Raising a 2-RDM bound without knowing the answer: 6 electrons in 6 orbitals of acrylic acid with its C2–C3 bond stretched to 2.10 Å

Acrylic acid (C₃H₄O₂, SMILES C=CC(=O)O, with its heavy atoms numbered from the left), with its C2–C3 bond stretched from 1.48 to 2.10 Å. Bond lengths in Å: C1–C2 1.32; C3–O4 1.20. We keep 6 electrons in 6 localized RHF/6-31G* orbitals, and freeze the other 32. Filled in the mean field: 1 = σ(C2–C3), 2 = π(C3–O4), 3 = π(C1–C2). Empty: 4 = π*(C1–C2), 5 = π*(C3–O4), 6 = σ*(C2–C3).

H = Σ h_pq E_pq + ½ Σ (pq|rs)(E_pq E_rs − δ_qr E_ps), where E_pq = a_p†a_q + b_p†b_q, and a and b annihilate up and down electrons. Our bounds are for this finite model, defined by these rounded integrals, with h_pq = h_qp, (pq|rs) = (qp|rs) = (rs|pq) and all others zero. Repulsion integrals under 4 were replaced by their mean field. All energies are in millihartree.
h11 = −2350, h22 = −2118, h33 = −1819, h44 = −1533, h55 = −1787, h66 = −1935, h16 = 36, h23 = −20, h24 = −1, h25 = −60, h34 = 183, h35 = −18, h45 = 9
(11|11) = 554, (11|22) = 310, (11|33) = 314, (11|44) = 323, (11|55) = 402, (11|66) = 517, (22|22) = 624, (22|33) = 172, (22|44) = 171, (22|55) = 503, (22|66) = 313, (33|33) = 457, (33|44) = 466, (33|55) = 193, (33|66) = 348, (44|44) = 502, (44|55) = 192, (44|66) = 363, (55|55) = 547, (55|66) = 386, (66|66) = 533
(12|12) = 8, (13|13) = 10, (14|14) = 12, (15|15) = 32, (16|16) = 154, (25|25) = 134, (26|26) = 7, (34|34) = 136, (36|36) = 11, (46|46) = 15, (56|56) = 24
(11|16) = −40, (11|23) = 7, (11|25) = 73, (11|34) = −77, (11|35) = 8, (11|45) = 5, (22|16) = −80, (22|24) = 10, (22|25) = −106, (22|34) = −17, (22|35) = 16, (33|16) = 84, (33|23) = −6, (33|24) = −5, (33|25) = 18, (33|34) = −6, (33|35) = −18, (33|45) = 5, (44|16) = 93, (44|23) = −6, (44|24) = −5, (44|25) = 18, (44|35) = −19, (44|45) = 5, (55|16) = −123, (55|23) = 8, (55|24) = 7, (55|25) = 25, (55|34) = −28, (55|35) = 20, (66|16) = 5, (66|23) = 4, (66|25) = 56, (66|34) = −90, (66|45) = 9
(12|13) = 4, (12|15) = 16, (12|26) = −6, (12|56) = −13, (13|14) = −10, (13|15) = 7, (13|36) = 9, (13|46) = −11, (13|56) = −5, (14|15) = −4, (14|36) = −10, (14|46) = 13, (15|26) = −12, (15|56) = −27, (16|23) = −5, (16|25) = −34, (16|34) = −36, (16|35) = −14, (16|45) = 4, (23|25) = 5, (24|34) = −4, (25|34) = −8, (26|56) = 10, (34|45) = −10, (36|46) = −12

We want a good lower bound on the energy E of the lowest singlet, and will compare with a trial state only at the end. The variational 2-RDM (two-electron reduced density matrix) lower bound, or bootstrap, is a semidefinite program. Its unknowns are the one- and two-body moments (expectation values), and it minimizes ⟨H⟩ under conditions that the true state meets. The moments that it finds, the minimizer, need not be those of any state. They can be taken real, and averaged over spin rotations and the changes of orbitals' signs that leave H unchanged. We start with the sum rules ⟨N⟩ = 6, ⟨E_pq N⟩ = 6⟨E_pq⟩ and ⟨S²⟩ = 0, and with ⟨O†O⟩ ≥ 0 for every O that removes two electrons (the P condition), adds two (Q) or moves one (G). At each step we try further conditions, going on to larger ones, up to a limit, if none gains much. We shortlist them by their results, and from that list keep the cheapest that gains at least nine tenths as much as the best.

For orbital 1, say, α1 = a1†a1, β1 = b1†b1, α1′ = 1 − α1, n1 = E11, m1 = 2 − n1, S1 is its spin, and z1 and d1 project on zero and double occupation. Numbers are computed in floating point unless they are called proved. Proved bounds are rounded outwards. Unproved energies and gains can be off by 1 in their last digit, as we round them so that they add up. Working uses the printed numbers, an expectation value given without working uses the unrounded moments, and a 0 may be a small number rounded.

Step 1. P, Q and G give −7875.356. We show a few of the moments, rounded, in units of 10⁻⁴.
moment | meaning | minimizer
m3 | holes in π(C1–C2) | 855
n4 | electrons in π*(C1–C2) | 846
m1 | holes in σ(C2–C3) | 626
m3n4 | holes in π(C1–C2) times electrons in π*(C1–C2) | 1671
m1n6 | holes in σ(C2–C3) times electrons in σ*(C2–C3) | 1196
m2n5 | holes in π(C3–O4) times electrons in π*(C3–O4) | 988
S1·S6 | spin correlation of σ(C2–C3) and σ*(C2–C3) | −36
S2·S5 | spin correlation of π(C3–O4) and π*(C3–O4) | −33
S1·S2 | spin correlation of σ(C2–C3) and π(C3–O4) | −22
E43² | a pair from π(C1–C2) to π*(C1–C2) | −3898
E61² | a pair from σ(C2–C3) to σ*(C2–C3) | −3171
E52² | a pair from π(C3–O4) to π*(C3–O4) | −2930

Erdahl's T1 condition is ⟨O†O + OO†⟩ ≥ 0 for any sum O of products of three annihilators. The three-body terms cancel. T2 is like T1, but for products of a creator followed by two annihilators. The negative eigenvalues of the whole T1 matrix, over spin orbitals, add up to −1895 in those units, with most weight on products of the orbitals 346 (12%), 125 (11%), 146 (10%) and 156 (9%). Those of T2 add up to −9566, led by 6†25 (4%), 1†16 (3%), 6†16 (3%) and 2†16 (3%).

To find the numbered tests, we scan thousands of simple inequalities at the minimizer, and pick a few that it breaks, favouring short ones with a large estimated gain.

(1) This tests the amplitude for moving two electrons from σ(C2–C3) and π*(C1–C2) to π(C1–C2) and σ*(C2–C3) with the T2 operators u = b1†a1a6, v = b2†a1a5 and w = b3†a1a4, writing (u,v) for ⟨u†v + vu†⟩.
(u,u) = ⟨α1β1′α6 + α1′β1α6′⟩ = ⟨½ m1 − z1 + ⅔ S1·S6⟩ = ½(626) − 287 + ⅔(−36) = 2
(v,v) = ⟨α1β2′α5 + α1′β2α5′⟩ = ⟨½ m1 − ¼ m1m2 − ¼ m1n5 + ¼ m2n5 + ⅓ S1·S2 + ⅓ S1·S5 + ⅓ S2·S5⟩ = ½(626) − ¼(240) − ¼(292) + ¼(988) + ⅓(−22) + ⅓(18) + ⅓(−33) ≈ 415
(w,w) = ⟨α1β3′α4 + α1′β3α4′⟩ = ⟨½ m1 − ¼ m1m3 − ¼ m1n4 + ¼ m3n4 + ⅓ S1·S3 + ⅓ S1·S4 + ⅓ S3·S4⟩ = ½(626) − ¼(314) − ¼(266) + ¼(1671) + ⅓(−19) + ⅓(20) + ⅓(−12) ≈ 582
(u,v) = ⟨−a6†b2†b1a5⟩ = ⟨−⅓ E21E65 − ⅙ E61E25⟩ = −⅓(433) − ⅙(−226) ≈ −107
(u,w) = ⟨−a6†b3†b1a4⟩ = ⟨−⅓ E31E64 − ⅙ E61E34⟩ = −⅓(559) − ⅙(−297) ≈ −137
(v,w) = ⟨−a5†b3†b2a4⟩ = ⟨−⅓ E32E54 − ⅙ E52E34⟩ = −⅓(25) − ⅙(−125) = 12.5
For O = 6u + v + w, (O,O) = 36(2) + 415 + 582 + 12(−107) + 12(−137) + 2(12.5) = −1834, which is impossible.

(2) This tests the amplitude for moving two electrons from σ(C2–C3) and π*(C1–C2) to π(C1–C2) and σ*(C2–C3) with the T1 operators u = a3a4b6, v = a1a4b4 and w = a3b4a6.
(u,u) = ⟨α3α4β6 + α3′α4′β6′⟩ = ⟨½ m3 − ¼ m3n4 − ¼ m3n6 + ¼ n4n6 + ⅓ S3·S4 − ⅓ S3·S6 − ⅓ S4·S6⟩ = ½(855) − ¼(1671) − ¼(264) + ¼(214) + ⅓(−12) − ⅓(19) − ⅓(−20) ≈ −6.4, which is already impossible
(v,v) = ⟨α1α4β4 + α1′α4′β4′⟩ = ⟨½ m1 + d4 − ½ m1n4⟩ = ½(626) + 411 − ½(266) = 591
(w,w) = ⟨α3β4α6 + α3′β4′α6′⟩ = ⟨½ m3 − ¼ m3n4 − ¼ m3n6 + ¼ n4n6 − ⅓ S3·S4 + ⅓ S3·S6 − ⅓ S4·S6⟩ = ½(855) − ¼(1671) − ¼(264) + ¼(214) − ⅓(−12) + ⅓(19) − ⅓(−20) = 14.25
(u,v) = ⟨a3†b6†b4a1⟩ = ⟨⅓ E31E64 + ⅙ E61E34⟩ = ⅓(559) + ⅙(−297) ≈ 137
(u,w) = ⟨−a4†b6†b4a6⟩ = ⟨⅔ S4·S6⟩ = ⅔(−20) ≈ −13.3
(v,w) = ⟨−a3†a6†a4a1⟩ = ⟨−⅙ E31E64 + ⅙ E61E34⟩ = −⅙(559) + ⅙(−297) ≈ −143
For O = 3u − v − w, (O,O) = 9(−6.4) + 591 + 14.25 − 6(137) − 6(−13.3) + 2(−143) ≈ −481, which is impossible.

Braces limit O to some orbitals. Three sets in braces give the orbitals for each of O's three factors. Doublet or quartet limits O to that spin. We can ask that a few orbitals have a positive reduced density matrix, with only the electron numbers and spins that the other orbitals can complete. Its higher moments are new unknowns, shared with any other condition on those orbitals.
A condition's cost is its number of Lagrange multipliers: one for an equation or inequality, and r(r + 1)/2 for each spin block with r rows, which makes 2034 for P, Q and G. Its least eigenvalue is that of its matrix at the current minimizer, in the moments' units, with a row for each distinct product of operators. Its gain is the rise in the bound when we add it and solve again. A density matrix has a row for each allowed state. Higher moments are chosen to make the least eigenvalue as large as possible, even where kept conditions share them.
To search for good orbitals for a type of condition, we estimate the gains of many choices, solve with up to three of the most promising, and list the best. Other candidates may just take the orbitals of a numbered test. In all we solve with 17 conditions, and list 8.
condition | cost | least eigenvalue | gain
(2) alone | 1 | – | 0.328
(1) with any coefficients | 6 | −51 | 1.211
(2) with any coefficients | 6 | −46 | 0.355
density matrix of {1,4} | 15 | −7.1 | 0.082
T1 on {1,2,5} | 37 | −21 | 0.505
T2 on {1,4} | 39 | −15 | 0.056
quartet T2 on {1,2,5}†{1,5,6}{2,5,6} | 171 | −37 | 1.494
T1 on {1,5}{1,2,6}{2,5,6} | 181 | −44 | 2.133
We keep T1 on {1,5}{1,2,6}{2,5,6}, and the bound rises to −7873.223.

Step 2. From here on we mostly pick moments that have changed a lot, or that a test below depends on.
moment | meaning | last minimizer | minimizer
d4 | π*(C1–C2) doubly occupied | 411 | 416
m1n5 | holes in σ(C2–C3) times electrons in π*(C3–O4) | 292 | 185
m3n4 | holes in π(C1–C2) times electrons in π*(C1–C2) | 1671 | 1686
n5n6 | electrons in π*(C3–O4) times electrons in σ*(C2–C3) | 245 | 156
E62² | a pair from π(C3–O4) to σ*(C2–C3) | 420 | −83

The negative eigenvalues of T1 add up to −1631, led by 146 (14%), 235 (11%), 346 (11%) and 134 (10%). Those of T2 add up to −7868, led by 3†16 (4%), 4†34 (4%), 3†36 (3%) and 3†13 (3%).

(3) This tests the amplitude for moving two electrons from σ(C2–C3) and π*(C1–C2) to π(C1–C2) and σ*(C2–C3) with the T2 operators u = b4†a3a4 and v = b6†a1a4.
(u,u) = ⟨α3α4β4′ + α3′α4′β4⟩ = ⟨½ n4 − d4 + ⅔ S3·S4⟩ = ½(855) − 416 + ⅔(−9) = 5.5
(v,v) = ⟨α1α4β6′ + α1′α4′β6⟩ = ⟨½ n4 − ¼ m1n4 + ¼ m1n6 − ¼ n4n6 + ⅓ S1·S4 + ⅓ S1·S6 + ⅓ S4·S6⟩ = ½(855) − ¼(336) + ¼(1135) − ¼(211) + ⅓(16) + ⅓(−31) + ⅓(−21) = 562.5
(u,v) = ⟨−a3†b6†b4a1⟩ = ⟨−⅓ E31E64 − ⅙ E61E34⟩ = −⅓(552) − ⅙(−271) ≈ −139
For O = 5u + v, (O,O) = 25(5.5) + 562.5 + 10(−139) = −690, which is impossible.

(4) This tests the amplitude for moving two electrons from σ(C2–C3) and π*(C1–C2) to π(C1–C2) and σ*(C2–C3) with the T1 operators u = a3a4b6, v = a1a4b4 and w = a1a6b6.
(u,u) = ⟨α3α4β6 + α3′α4′β6′⟩ = ⟨½ m3 − ¼ m3n4 − ¼ m3n6 + ¼ n4n6 + ⅓ S3·S4 − ⅓ S3·S6 − ⅓ S4·S6⟩ = ½(865) − ¼(1686) − ¼(223) + ¼(211) + ⅓(−9) − ⅓(20) − ⅓(−21) ≈ 5.3
(v,v) = ⟨α1α4β4 + α1′α4′β4′⟩ = ⟨½ m1 + d4 − ½ m1n4⟩ = ½(616) + 416 − ½(336) = 556
(w,w) = ⟨α1α6β6 + α1′α6′β6′⟩ = ⟨½ m1 + d6 − ½ m1n6⟩ = ½(616) + 265 − ½(1135) = 5.5
(u,v) = ⟨a3†b6†b4a1⟩ = ⟨⅓ E31E64 + ⅙ E61E34⟩ = ⅓(552) + ⅙(−271) ≈ 139
(u,w) = ⟨a1†a6†a4a3⟩ = ⟨⅙ E13E64 − ⅙ E63E14⟩ = ⅙(35) − ⅙(12) ≈ 3.8
(v,w) = ⟨a6†b6†b4a4⟩ = ⟨½ E64²⟩ = ½(94) = 47
For O = 4u − v + w, (O,O) = 16(5.3) + 556 + 5.5 − 8(139) + 8(3.8) − 2(47) ≈ −529, which is impossible.

The stability condition is ⟨[O†, [H, O]]⟩ ≥ 0 for every combination O of the E_pq, which keeps N and S and so can't lower the energy.
We solve with 17 conditions, and list 11.
condition | cost | least eigenvalue | gain
(3) alone | 1 | – | 0.359
(4) with any coefficients | 6 | −29 | 0.799
T1 on {3,4,5} | 37 | −23 | 0.205
T2 on {3,6} | 39 | −14 | 0.038
T2 on {4,6}†{4}{1,3} | 46 | −27 | 0.359
density matrix of {3,4,5} | 105 | −4.7 | 0.350
quartet T2 on {1,2,5}†{1,5,6}{2,5,6} | 171 | −4.8 | 0.044
quartet T1 | 210 | −25 | 0.255
T1 on {1,3,4,6} | 220 | −63 | 1.297
quartet T2 on {1,3,4,6} | 300 | −48 | 1.219
stability condition | 666 | – | 0.000
The last addition has cut the gain of quartet T2 on {1,2,5}†{1,5,6}{2,5,6} from 1.494 to 0.044. We keep T1 on {1,3,4,6}, and the bound rises to −7871.926.

Step 3.
moment | meaning | last minimizer | minimizer
z3 | π(C1–C2) empty | 420 | 401
m1m3 | holes in σ(C2–C3) times holes in π(C1–C2) | 341 | 168
m1n4 | holes in σ(C2–C3) times electrons in π*(C1–C2) | 336 | 155
E51² | a pair from σ(C2–C3) to π*(C3–O4) | −497 | −550
E53n4 | an electron from π(C1–C2) to π*(C3–O4), times electrons in π*(C1–C2) | 16 | 37

The negative eigenvalues of T1 add up to −1323, led by 125 (10%), 346 (10%), 156 (9%) and 234 (6%). Those of T2 add up to −6411, led by 4†34 (4%), 5†25 (3%), 5†34 (3%) and 5†15 (3%).

(5) This tests the amplitude for moving an electron from π(C1–C2) to π*(C3–O4) with the T1 operators u = a3b3a4, v = a3a4b5 and w = a1b1a4.
(u,u) = ⟨α3β3α4 + α3′β3′α4′⟩ = ⟨½ n4 + z3 − ½ m3n4⟩ = ½(837) + 401 − ½(1624) = 7.5
(v,v) = ⟨α3α4β5 + α3′α4′β5′⟩ = ⟨½ m3 − ¼ m3n4 − ¼ m3n5 + ¼ n4n5 + ⅓ S3·S4 − ⅓ S3·S5 − ⅓ S4·S5⟩ = ½(855) − ¼(1624) − ¼(500) + ¼(503) + ⅓(−10) − ⅓(−14) − ⅓(9) ≈ 20.6
(w,w) = ⟨α1β1α4 + α1′β1′α4′⟩ = ⟨½ n4 + z1 − ½ m1n4⟩ = ½(837) + 257 − ½(155) = 598
(u,v) = ⟨b5†b3α3′ − b5†b3α4⟩ = ⟨½ E53m3 − ⅓ E53n4 − ⅙ E43E54⟩ = ½(−32) − ⅓(37) − ⅙(29) ≈ −33
(u,w) = ⟨a3†b3†b1a1⟩ = ⟨½ E31²⟩ = ½(110) = 55
(v,w) = ⟨−a3†b5†b1a1⟩ = ⟨−½ E31E51⟩ = −½(−15) = 7.5
For O = 9u + 7v − w, (O,O) = 81(7.5) + 49(20.6) + 598 + 126(−33) − 18(55) − 14(7.5) ≈ −3038, which is impossible.

We solve with 18 conditions, and list 11.
condition | cost | least eigenvalue | gain
(5) alone | 1 | – | 0.079
density matrix of {3,4,5} | 105 | −6.6 | 0.402
quartet T1 | 210 | −25 | 0.234
T1 on {2,3,4,5} | 220 | −41 | 0.420
T1 on {1,3,4,5} | 220 | −41 | 0.258
quartet T2 on {1,3,4,6} | 300 | −3.8 | 0.029
density matrices of {2,3,5}, {2,4,5} and {3,4,5} | 315 | −8.2 | 0.505
T1 on {1,4}{1,3,5,6}{3,4,5,6} | 573 | −55 | 0.567
T1 on {1,2,3,5,6} | 875 | −41 | 0.866
density matrices of {1,2,5,6} and {3,4,5,6} | 1720 | −2.8 | 1.129
quartet T2 on {1,3,5,6}†{1,3,4,5,6}{2,3,4,5,6} | 1830 | −54 | 0.898
We keep the density matrices of {1,2,5,6} and {3,4,5,6}, and the bound rises to −7870.797.

Step 4.
moment | meaning | last minimizer | minimizer
m2m3 | holes in π(C3–O4) times holes in π(C1–C2) | 452 | 78
m2n4 | holes in π(C3–O4) times electrons in π*(C1–C2) | 478 | 81
n5n6 | electrons in π*(C3–O4) times electrons in σ*(C2–C3) | 134 | 101
E32 | an electron from π(C3–O4) to π(C1–C2) | 44 | 60
E42E53 | electrons from π(C3–O4) to π*(C1–C2) and from π(C1–C2) to π*(C3–O4) | −79 | −315

The negative eigenvalues of T1 add up to −490, led by 256 (11%), 134 (11%), 346 (10%) and 125 (8%). Those of T2 add up to −1806, led by 1†34 (5%), 1†25 (5%), 3†13 (4%) and 6†34 (4%).

(6) This tests the amplitude for moving two electrons from σ(C2–C3) and π*(C3–O4) to π(C3–O4) and σ*(C2–C3) with the T1 operators u = a2a5b6, v = a1a5b5 and w = a3a5b6.
(u,u) = ⟨α2α5β6 + α2′α5′β6′⟩ = ⟨½ m2 − ¼ m2n5 − ¼ m2n6 + ¼ n5n6 + ⅓ S2·S5 − ⅓ S2·S6 − ⅓ S5·S6⟩ = 17
(v,v) = ⟨α1α5β5 + α1′α5′β5′⟩ = ⟨½ m1 + d5 − ½ m1n5⟩ = 439
(w,w) = ⟨α3α5β6 + α3′α5′β6′⟩ = ⟨½ m3 − ¼ m3n5 − ¼ m3n6 + ¼ n5n6 + ⅓ S3·S5 − ⅓ S3·S6 − ⅓ S5·S6⟩ = 397
(u,v) = ⟨a2†b6†b5a1⟩ = ⟨⅓ E21E65 + ⅙ E61E25⟩ = 80
(u,w) = ⟨−a3†a2 + a3†a2α5 + a3†a2β6⟩ = ⟨−½ E32 + ⅙ E32n5 + ⅓ E32n6 − ⅙ E52E35 + ⅙ E62E36⟩ = −58
(v,w) = ⟨a3†b6†b5a1⟩ = ⟨⅓ E31E65 + ⅙ E61E35⟩ = 9
For O = 10u − 2v + w, (O,O) = 100(17) + 4(439) + 397 − 40(80) + 20(−58) − 4(9) = −543, which is impossible.

T2′ extends T2 by letting each of its two squares add its own single annihilators, on any of the same orbitals, to O.
We solve with 11 conditions, and list 9.
condition | cost | least eigenvalue | gain
(6) with any coefficients | 6 | −5.7 | 0.058
T1 on {5}{5,6}{1,2,3} | 51 | −7.6 | 0.063
density matrices of {1,2,3}, {2,3,4} and {2,3,5} | 315 | −0.57 | 0.197
density matrices of {1,2,3}, {2,3,4}, {2,3,5} and {2,4,5} | 420 | −0.66 | 0.251
density matrix of {2,3,4,5} | 860 | −0.59 | 0.514
T1 on {1,5,6}{2,3,6}{1,3,4,5,6} | 1446 | −19 | 0.484
quartet T2 on {1,3,5,6}†{1,3,4,5,6}{2,3,4,5,6} | 1830 | −17 | 0.406
all of T1 | 2695 | −23 | 0.641
T2′ on {2,3,4,5,6}†{1,6}{1,2,3,5,6} | 4908 | −27 | 0.494
We keep all of T1, and the bound rises to −7870.156.

Step 5.
moment | meaning | last minimizer | minimizer
m1n4 | holes in σ(C2–C3) times electrons in π*(C1–C2) | 124 | 93
m3n5 | holes in π(C1–C2) times electrons in π*(C3–O4) | 130 | 100
n4n5 | electrons in π*(C1–C2) times electrons in π*(C3–O4) | 123 | 93
E31E65 | electrons from σ(C2–C3) to π(C1–C2) and from π*(C3–O4) to σ*(C2–C3) | 77 | 37
E61E43 | electrons from σ(C2–C3) to σ*(C2–C3) and from π(C1–C2) to π*(C1–C2) | 813 | 839

The whole T1 matrix has hardly any negative part. The negative eigenvalues of T2 add up to −232, led by 4†34 (11%), 2†25 (6%), 1†16 (6%) and 6†16 (6%).

We solve with 4 conditions, and list 3.
condition | cost | least eigenvalue | gain
quartet T1 | 210 | 0 | 0.000
density matrix of {2,3,4,5} | 860 | −0.18 | 0.163
T2 on {1,2,3,4,5,6}†{1,2,4,6}{1,3,5,6} | 17277 | −7.0 | 0.436
We keep T2 on {1,2,3,4,5,6}†{1,2,4,6}{1,3,5,6}, and the bound rises to −7869.720.

We stop here, as the conditions' gains have become small next to their total so far.

How much is still missing? The bound has risen by 5.636, while the sum of T2's negative eigenvalues, in units of 10⁻⁴, has gone from −9566 to −72. But that sum can't see what T2 itself misses, so a small one doesn't mean a small gap. To know, we need an upper bound.
A configuration lists the number of electrons in each orbital. The upper bound comes from a trial state, here the lowest singlet eigenvector, at −7869.263. Its main configurations, with their weights rounded down, are 222000 90.9%, 220200 3.6%, 022002 2.1%, 202020 1.8%, 112011 0.33%, 121101 0.30%. So the gap was 6.093 and is now 0.457, with 92% of it closed.

These five additions cost 22093. Leaving out each addition in turn would lose 0.000, 0.000, 0.103, 0.044 and 0.436. So T1 on {1,3,4,6}, for one, could now be dropped. For comparison, P, Q and G would leave 1.095 with all of T1 at a cost of 2695, or 0.172 with all of T2′ at a cost of 30201.

For the conditions that we kept, the Lagrange multipliers write H as a constant plus terms with nonnegative expectation values (a sum-of-squares certificate, too long to print). Rounding them and the trial state, checking in exact arithmetic and rounding the result outwards proves −7869.721 ≤ E ≤ −7869.263.
Evaluating the certificate in the trial state shows where the remaining gap is, rounded so as to add up: 0.017 in P, 0.007 in Q, 0.154 in G, 0.046 in the density matrices of {1,2,5,6} and {3,4,5,6}, 0.034 in all of T1 and 0.199 in T2 on {1,2,3,4,5,6}†{1,2,4,6}{1,3,5,6}. The other conditions have under 0.001 each.